Heat-bath dynamics of proper 5-colourings of a path

Each site of an infinite chain has one of the colours a, b, c, d, e. There may be no pair of equal neighbours. All allowed configurations have equal weight. At rate 1 each site is redrawn given all the others. Bound the generator's gap Δ in equilibrium.

All bounds are rounded outwards (lower ones down, upper ones up). The percentage width comes from the printed bounds, as does the percentage after “at least”, which is rounded down.

Minus the generator is H = Σhᵢ, with projectors hᵢ = 1 − (conditional average over site i). In each context, with a dot for that site, the odds of a:b:c:d:e are
0:1:1:1:1 in a·a
0:0:1:1:1 in a·b b·a
0:1:0:1:1 in a·c c·a
0:1:1:0:1 in a·d d·a
0:1:1:1:0 in a·e e·a
1:0:1:1:1 in b·b
1:0:0:1:1 in b·c c·b
1:0:1:0:1 in b·d d·b
1:0:1:1:0 in b·e e·b
1:1:0:1:1 in c·c
1:1:0:0:1 in c·d d·c
1:1:0:1:0 in c·e e·c
1:1:1:0:1 in d·d
1:1:1:0:0 in d·e e·d
1:1:1:1:0 in e·e
The moves connect all fillings of 2 or more sites, so only constants are invariant.

Path coupling gives Δ ≥ κ if a one-site difference between two copies always heals faster, by κ, than it spreads. The same update rule extends to forbidden configurations, so the copies may pass through those. The difference heals at rate 1, and spreads at the total variation by which it shifts a neighbour's law. When the site beyond is a, b, c, d, e, that is:
difference | either side | worst total
a/b | 1/4, 1/4, 1/3, 1/3, 1/3 | 2/3
a/c | 1/4, 1/3, 1/4, 1/3, 1/3 | 2/3
a/d | 1/4, 1/3, 1/3, 1/4, 1/3 | 2/3
a/e | 1/4, 1/3, 1/3, 1/3, 1/4 | 2/3
b/c | 1/3, 1/4, 1/4, 1/3, 1/3 | 2/3
b/d | 1/3, 1/4, 1/3, 1/4, 1/3 | 2/3
b/e | 1/3, 1/4, 1/3, 1/3, 1/4 | 2/3
c/d | 1/3, 1/3, 1/4, 1/4, 1/3 | 2/3
c/e | 1/3, 1/3, 1/4, 1/3, 1/4 | 2/3
d/e | 1/3, 1/3, 1/3, 1/4, 1/4 | 2/3
So κ = 1 − 2/3 = 1/3.

H² is H plus anticommutators, and only nearby ones can be negative. They obey {hᵢ,hⱼ} ≥ −c(hᵢ + hⱼ), with c the largest canonical correlation below 1 between the two sites, given the rest. The leading cases, one for each nonzero value:
context | joint weights | c²
a··a | [[0,0,0,0,0], [0,0,1,1,1], [0,1,0,1,1], [0,1,1,0,1], [0,1,1,1,0]] | 1/9
So c ≤ 1/3: H² ≥ (1 − 2c)H gives Δ ≥ 1/3.

The transfer matrix on a, b, c, d, e is [[0,1,1,1,1], [1,0,1,1,1], [1,1,0,1,1], [1,1,1,0,1], [1,1,1,1,0]]. From (x + 1)⁴(x − 4) = 0 its top eigenvalue is 4, with eigenvector (1, 1, 1, 1, 1). So P(a) = 1/5, P(b) = 1/5, P(c) = 1/5, P(d) = 1/5, P(e) = 1/5.

Upper bounds. A test function Σₓe^(ikx)uₓ gives Δ ≤ f/S, its Dirichlet form over its variance, per site. Below, [w] is 1 where the string w occurs and 0 elsewhere. For u = [ab] at k = π, f sums probability × rate × |change|² over one direction of each move that contributes: a(c→b)a 1/80 × 1/4 × 1; a(c→b)d 1/80 × 1/3 × 1; a(c→b)e 1/80 × 1/3 × 1; a(d→b)a 1/80 × 1/4 × 1; a(d→b)c 1/80 × 1/3 × 1; a(d→b)e 1/80 × 1/3 × 1; a(e→b)a 1/80 × 1/4 × 1; a(e→b)c 1/80 × 1/3 × 1; a(e→b)d 1/80 × 1/3 × 1; b(c→a)b 1/80 × 1/4 × 1; b(d→a)b 1/80 × 1/4 × 1; b(e→a)b 1/80 × 1/4 × 1; c(d→a)b 1/80 × 1/3 × 1; c(e→a)b 1/80 × 1/3 × 1; d(c→a)b 1/80 × 1/3 × 1; d(e→a)b 1/80 × 1/3 × 1; e(c→a)b 1/80 × 1/3 × 1; e(d→a)b 1/80 × 1/3 × 1. S is the Fourier sum of the covariances at all distances. The best few distinct bounds from each length of string, with k the best multiple of π/2 or π/3 for each u:
u | mean | covariance at distance 0, 1, … | k | S | f | Δ ≤
[a] | 1/5 | 4/25, −1/25, 1/100 | π | 4/15 | 11/80 | 33/64
[ab] | 1/20 | 19/400, −1/400, 1/1600 | π | 13/240 | 11/160 | 33/26
Optimizing u on 2, 3, 4 sites (15, 60, 240 parameters, 0.2 s) gives Δ ≤ 33/64, 0.506, 0.506 at k = π.

Lower bounds. Let εₘ be the least nonzero level of m consecutive terms with the worst fixed boundary. Terms more than 1 apart commute, so their products are ≥ 0, and ‖h‖ ≤ 1. Squaring the block and adding its translates, as Knabe did, then gives Δ ≥ (mεₘ − 1)/(m − 1). Gosset and Mozgunov's weights j(m + 1 − j) on the terms give (25/21)(ε₄ − 1/5) at m = 4. A semidefinite program also finds a γ for which H² − γH splits into positive m-term pieces and positive distant products, so Δ ≥ γ.
m | largest matrix | εₘ ≥ | that boundary | Knabe | Gosset–Mozgunov | unknowns in the program | γ | seconds
2 | 13 | 2/3 | a…b | 1/3 | 1/3 | 90 | 0.333 | 0.1
3 | 52 | 0.6005 | a…a | 0.400 | 0.417 | 1890 | 0.485 | 2
4 | 205 | 0.5691 | a…b | 0.425 | 0.439 | – | not run | 0.4

So 0.485 ≤ Δ ≤ 0.506, a width of 4.2% of the upper bound. The level ε₄ exceeds Δ by at least 12%.